Low levels of a sum of two powers, bounded by tangent power laws

In the continuum in three dimensions, H = −∇² + V(r) (ħ = 1, mass ½), with V(r) = r^(2/3) − 15/r^(2/3). A level (n,ℓ) has n radial nodes and angular momentum ℓ. Bound (0,0), (0,1), (1,0), (1,1), (0,3), (2,0), (1,2), (0,4) and (1,3), with errors relative to each level's kinetic energy.

Bounds are rounded outwards (lower ones down, upper ones up). Errors and gaps come from the printed numbers.

Here V′ = 10/r^(5/3) + 2/(3r^(1/3)) is positive, and V″ = −2(75 + r^(4/3))/(9r^(8/3)). If V is a convex function of h(r), each tangent c + a h lies below V and bounds every level from below, by min–max. Concavity gives upper bounds. Any contact radius t is valid. The tables round the best t, and give the tangent's a and c, the level in the potential a h, and the bound that results. Errors are measured from the middle of the node count's intervals, in the last table.

For h = −1/r, rV″ + 2V′ = 10(3 + r^(4/3))/(9r^(5/3)) is positive, so V is convex in h. Then a = 10t^(1/3) + 2t^(5/3)/3 and c = 5t^(2/3)/3 − 5/t^(2/3). The Coulomb levels give E ≥ c − 0.25a²/N², with N = n + ℓ + 1. This is best where t³V′ = 10t^(4/3) + 2t^(8/3)/3 equals 2N².
level | N | t | a | c | level of a h | lower | error
(0,0) | 1 | 0.3 | 6.784 | −10.41 | −11.51 | −22.0 | 18%
(0,1) | 2 | 0.82 | 9.839 | −4.247 | −6.050 | −10.30 | 9.4%
(1,0) | 2 | 0.82 | 9.839 | −4.247 | −6.050 | −10.30 | 31%
(1,1) | 3 | 1.44 | 12.517 | −1.796 | −4.352 | −6.15 | 22%
(0,3) | 4 | 2.1 | 15.10 | −0.316 | −3.563 | −3.88 | 6.0%
(2,0) | 3 | 1.44 | 12.517 | −1.796 | −4.352 | −6.15 | 38%
(1,2) | 4 | 2.1 | 15.10 | −0.316 | −3.563 | −3.88 | 18%
(0,4) | 5 | 2.8 | 17.803 | 0.794 | −3.169 | −2.38 | 5.5%
(1,3) | 5 | 2.8 | 17.803 | 0.794 | −3.169 | −2.38 | 16%

For h = r², rV″ − V′ = −8(30 + r^(4/3))/(9r^(5/3)) is negative, so V is concave in h. Then a = 5/t^(8/3) + 1/(3t^(4/3)) and c = 2t^(2/3)/3 − 20/t^(2/3). The oscillator gives E ≤ c + M√a, with M = 4n + 2ℓ + 3. This is best where t³V′ = 10t^(4/3) + 2t^(8/3)/3 equals 0.5M².
level | M | t | a | c | level of a h | upper | error
(0,0) | 3 | 0.54 | 26.62 | −29.72 | 15.48 | −14.2 | 56%
(0,1) | 5 | 1.12 | 3.9825 | −17.826 | 9.978 | −7.84 | 33%
(1,0) | 7 | 1.77 | 1.2464 | −12.693 | 7.815 | −4.87 | 68%
(1,1) | 9 | 2.5 | 0.5325 | −9.630 | 6.568 | −3.06 | 52%
(0,3) | 9 | 2.5 | 0.5325 | −9.630 | 6.568 | −3.06 | 17%
(2,0) | 11 | 3.2 | 0.2955 | −7.762 | 5.980 | −1.78 | 70%
(1,2) | 11 | 3.2 | 0.2955 | −7.762 | 5.980 | −1.78 | 41%
(0,4) | 11 | 3.2 | 0.2955 | −7.762 | 5.980 | −1.78 | 13%
(1,3) | 13 | 3.8 | 0.19841 | −6.590 | 5.791 | −0.79 | 34%

For h = r, V″ = −2(75 + r^(4/3))/(9r^(8/3)) is negative, so V is concave in h. Then a = 10/t^(5/3) + 2/(3t^(1/3)) and c = t^(2/3)/3 − 25/t^(2/3). By scaling, E ≤ c + ε a^(2/3), where ε is a node-count bound for −∇² + r.
level | ε | t | a | c | level of a h | upper | error
(0,0) | 2.3382 | 0.47 | 36.05 | −41.15 | 25.52 | −15.6 | 42%
(0,1) | 3.3613 | 1.04 | 10.025 | −24.013 | 15.628 | −8.38 | 23%
(1,0) | 4.088 | 1.56 | 5.3405 | −18.138 | 12.490 | −5.64 | 54%
(1,1) | 4.8845 | 2.2 | 3.19976 | −14.2156 | 10.6063 | −3.60 | 39%
(0,3) | 5.051 | 2.4 | 2.8224 | −13.349 | 10.088 | −3.26 | 11%
(2,0) | 5.5206 | 2.8 | 2.271 | −11.922 | 9.538 | −2.38 | 55%
(1,2) | 5.6298 | 2.9 | 2.16315 | −11.6156 | 9.4164 | −2.19 | 30%
(0,4) | 5.7945 | 3.1 | 1.9745 | −11.050 | 9.120 | −1.93 | 8.6%
(1,3) | 6.3322 | 3.6 | 1.6176 | −9.860 | 8.726 | −1.13 | 23%

A validated node count gives the true levels. They are shown with the gap between the best bounds above, the uncertified kinetic energy and mean radius, and the local power 1 + rV″/V′ there:
level | E between | envelope gap | ⟨T⟩ | ⟨r⟩ | power
(0,0) | −20.09 and −20.08 | 60% | 10.6 | 0.441 | −0.64
(0,1) | −9.750 and −9.749 | 33% | 5.86 | 1.00 | −0.58
(1,0) | −8.605 and −8.604 | 85% | 5.48 | 1.32 | −0.55
(1,1) | −5.234 and −5.233 | 61% | 4.19 | 2.03 | −0.47
(0,3) | −3.665 and −3.664 | 17% | 3.57 | 2.34 | −0.44
(2,0) | −4.615 and −4.614 | 93% | 4.05 | 2.37 | −0.43
(1,2) | −3.239 and −3.238 | 48% | 3.55 | 2.75 | −0.39
(0,4) | −2.205 and −2.204 | 14% | 3.18 | 3.03 | −0.37
(1,3) | −1.867 and −1.866 | 39% | 3.19 | 3.47 | −0.32

Of the eight steps between these levels in order of energy, the envelopes prove (0,0) < (0,1). Convexity in −1/r itself (Baumgartner–Grosse–Martin) puts (1,0) above (0,1), (2,0) above (1,1), (1,2) above (0,3) and (1,3) above (0,4), in fact by 1.1, 0.62, 0.43 and 0.34. Concavity in r² puts (1,1) below (0,3), (2,0) below (1,2) and (1,2) below (0,4), in fact by 1.6, 1.4 and 1.0.